Ground-state bootstrap of a loop of three Josephson junctions

Superconducting islands 1 and 2 and the ground, 0, are joined by the junctions 1–0, 1–2 (flux phase π) and 2–0. A junction of the default area, 1, has capacitance C and Josephson energy 3, in units of e²/2C. H = 4nᵀc⁻¹n + V, where c is the capacitance matrix in units of C, nⱼ = −i ∂/∂φⱼ counts Cooper pairs, with no cut-off, and
  V = −3 cos φ₁ − 3 cos φ₂ + 3 cos(φ₁ − φ₂).
Bound the ground energy E₀ on both sides.

Bounds, including derived ones, are rounded outwards (lower ones down, upper ones up). Gaps and growth factors come from the printed numbers.

Here c = [2, −1; −1, 2], so the charging energy is (8n₁² + 8n₁n₂ + 8n₂²)/3. The ground state is invariant under (φ₁, φ₂) → (−φ₁, −φ₂) and (φ₁, φ₂) → (φ₂, φ₁). For an angle θ, write i[H, θ] = 2κm with [θ, m] = i, and V′ = i[m, V]. The stationarity of m sin tθ is the recursion 2κt⟨m cos tθ m⟩ = ⟨V′ sin tθ⟩ − ½κt³⟨cos tθ⟩. For instance, at t = 1:
  θ = φ₁: κ = 8/3, m = n₁ + 0.5n₂, V′ = 3 sin φ₁ + 1.5 sin φ₂ − 1.5 sin(φ₁ − φ₂)
    ⟨m cos θ m⟩ = (18 − 16⟨cos φ₁⟩ − 9⟨cos φ₂⟩ − 18⟨cos 2φ₁⟩ − 9⟨cos(φ₁ + φ₂)⟩ + 9⟨cos(φ₁ − φ₂)⟩ + 9⟨cos(2φ₁ − φ₂)⟩)/64
  θ = φ₁ − φ₂: κ = 8/3, m = 0.5n₁ − 0.5n₂, V′ = 1.5 sin φ₁ − 1.5 sin φ₂ − 3 sin(φ₁ − φ₂)
    ⟨m cos θ m⟩ = (−18 + 9⟨cos φ₁⟩ + 9⟨cos φ₂⟩ − 16⟨cos(φ₁ − φ₂)⟩ − 9⟨cos(2φ₁ − φ₂)⟩ − 9⟨cos(φ₁ − 2φ₂)⟩ + 18⟨cos(2φ₁ − 2φ₂)⟩)/64

For a real periodic F, H is the local energy ε = (H exp F)/exp F plus a positive form in the operators ∂ⱼ − ∂ⱼF. Take
  F = 0.54 cos φ₁ + 0.54 cos φ₂ − 0.54 cos(φ₁ − φ₂)
  ∂₁F = −0.54 sin φ₁ + 0.54 sin(φ₁ − φ₂)
  ∂₂F = −0.54 sin φ₂ − 0.54 sin(φ₁ − φ₂)
  ε = −1.1664 − 1.1712 cos φ₁ − 1.1712 cos φ₂ + 0.3888 cos 2φ₁ + 0.3888 cos(φ₁ + φ₂) + 1.1712 cos(φ₁ − φ₂) + 0.3888 cos 2φ₂ − 0.3888 cos(2φ₁ − φ₂) − 0.3888 cos(φ₁ − 2φ₂) + 0.3888 cos(2φ₁ − 2φ₂)
A sum of squares proves ε ≥ −2.35, so E₀ ≥ −2.35.

At level L, an operator O combines products of up to L of V's exponentials, and of up to L − 1 with one nⱼ. Every state has ⟨O†O⟩ ≥ 0, and the ground state is stationary and has ⟨O†[H, O]⟩ ≥ 0 too. The least and greatest ⟨H⟩ that they allow bound E₀, by exactly checked semidefinite duals. The gap is from the lower bound to the best trial energy, relative to the energy gained from V, −E₀ ≈ 2.01.

L | operators | lower, from ⟨O†O⟩ alone | lower | upper | gap | seconds
1 | 9 | −2.57 | −2.24 | none | 0.12 | 0.1
2 | 33 | −2.030 | −2.0107 | −0.95 | 0.0011 | 0.2
3 | 75 | −2.00944 | −2.0084800 | −1.22 | 4.0×10⁻⁶ | 1

Trial states give E₀ ≤ −1.49 (a product state) and E₀ ≤ −2.0084720 (all |nⱼ| ≤ 15). The bootstrap's upper bound can't pass about −1.51, the ground energy with n shifted by (1/3, 1/3), whose commutators are the same. With constraints left out at level 2:

restriction | lower | distance from the best trial energy grows by
no exponential multiplies an nⱼ | −2.040 | ×14
only multiples of one term's angle | −2.0136 | ×2.3
no product of two exponentials | −2.045 | ×16
no new operator uses φ₁ or φ₂ | −2.13 | ×55
no new operator uses φ₁ − φ₂ | −2.042 | ×15

The constraints bound other means too. The last two columns are uncertified.

mean of | certified at level 2, with ⟨H⟩ ≤ the trial energy | an optimum of ⟨O†O⟩ ≥ 0 at level 1 | product state
cos φ₁ | [0.298, 0.320] | 0.37 | 0.47
cos(φ₁ − φ₂) | [−0.330, −0.287] | −0.37 | 0.22
n₁² | [0.186, 0.200] | 0.18 | 0.12
n₁n₂ | [−0.107, −0.086] | −0.092 | 0 within 10⁻⁴

O = −sin φ₁ + sin φ₂ − sin(φ₁ − φ₂) has zero mean, ⟨O[H, O]⟩ ≤ 4.659 and ⟨O²⟩ ≥ 2.883, so E₁ − E₀ ≤ 1.617 (diagonalization gives 1.468). With a flux phase of 0 on junction 1–2 instead, level 2 and a trial state put E₀ in [−4.478, −4.465], lower by at least 2.45. With a flux phase of π/2 on junction 1–2 instead, level 2 and a trial state put E₀ in [−3.6348, −3.6262], lower by at least 1.61. The harmonic approximation min V + ½Σω, with min V ≈ −4.5 and ω ≈ 3.46, 3.46, gives −1.04, which is provably too high.